A one-dimensional cluster ABC with contact forces

The real line holds one particle A of mass 5, one particle B of mass 9 and one particle C of mass 1. H = Σpᵢ²/2mᵢ + Σgᵢⱼδ(xᵢ − xⱼ) over three pairs (ħ = 1), where g(AB) = 0, g(AC) = −1 and g(BC) = −2. Is ABC stable, and where is the bottom E of its spectrum?

Decimal bounds, including those on the margin of stability, are rounded outwards (lower ones down, upper ones up). Percentages come from the printed bounds.

A pair of reduced mass μ has the cusp exp(−κ|x|), with κ = −μg: κ(AB) = 0 × 45/14 = 0, κ(AC) = 1 × 5/6 = 5/6 and κ(BC) = 2 × 9/10 = 9/5. So AC is bound at −½ × 5/6 × 1 = −5/12 and BC is bound at −½ × 9/5 × 2 = −9/5.

Hall–Post: the internal kinetic energy is the sum of the pairs' relative ones with weights (mᵢ + mⱼ)/15, and each weight divides that pair's energy. That gives E ≥ −(5/12)/(2/5) − (9/5)/(2/3) = −449/120 ≥ −3.7417.

Barta: E is at least the least Hψ/ψ of any positive ψ. The product ψ of the three cusps cancels every δ, and decays in each gap at the rate a = Σκ of the pairs spanning it. With vᵢ = −∂ᵢ ln ψ/mᵢ, the three orderings up to reflection have
ordering | a | v | Hψ/ψ = −Σ½mv² | probability
ABC | 5/6, 79/30 | −1/6, −1/5, 79/30 | −5/72 − 9/50 − 6241/1800 = −223/60 | 27/79
ACB | 5/6, 9/5 | −1/6, −29/30, 1/5 | −5/72 − 841/1800 − 9/50 = −43/60 | 1/2
BAC | 9/5, 79/30 | −1/5, −1/6, 79/30 | −9/50 − 5/72 − 6241/1800 = −223/60 | 25/158
The least value, in ABC and BAC, proves E ≥ −223/60 ≥ −3.7167. The probabilities go as 1/Πa, and averaging gives E ≤ −133/60 ≤ −2.2166.

The v need not be a gradient. Squaring ∂ᵢ + mᵢvᵢ proves E ≥ −max Σ½mv² whenever the separation speeds of two neighbours, before and after their exchange, add up to at least −2g: 0 for AB, 2 for AC and 4 for BC. The optimum rounds to this, with v reversed and negated in mirror images.
ordering | v | Σ½mv²
ABC | −0.19, −0.14, 2.27 | 2.7549
ACB | −0.65, −1.11, 0.48 | 2.7091
BAC | −0.14, −0.19, 2.27 | 2.7549
In ABC, for instance, AB has 0.05 − 0.05 = 0 with BAC and BC has 2.41 + 1.59 = 4 with ACB. Hence E ≥ −2.7549.

For an upper bound, let the rate in a gap depend freely on the two groups that it separates: a = 1.7 for A–BC, 2.7 for B–AC and 2.4 for C–AB.
ordering | probability | v | Σ½mv² | contacts Σga
ABC | 0.3971 | −0.34, −7/90, 2.4 | 3.196 | −4.8
ACB | 0.3529 | −0.34, −1, 0.3 | 1.194 | −1.7 − 5.4 = −7.1
BAC | 0.2500 | −0.3, 0.06, 2.4 | 3.294 | −2.4
The unrounded entries give E ≤ −2.4977, and sums of 3, 8 and 24 such functions give −2.5366, −2.5515 and −2.5568 (0.69 s).

Against E ≤ −2.5568, relative gaps are 46% for Hall–Post, 45% for Barta and 7.3% for the unrounded v, whose bound is −2.7443 (8 ms). Uncertified, the optimum's multipliers (and the trial state) give probability 0.442 (0.416) to ABC, 0.228 (0.318) to ACB and 0.330 (0.266) to BAC, while ⟨δ⟩ is 0.85 (1.25) for AB, 1.49 (1.25) for AC and 2.00 (1.93) for BC.

Thresholds are −9/5 for A + BC, −5/12 for B + AC and 0 for C + AB. So ABC is stable, by at least 0.7568 and at most 0.9443, against A + BC.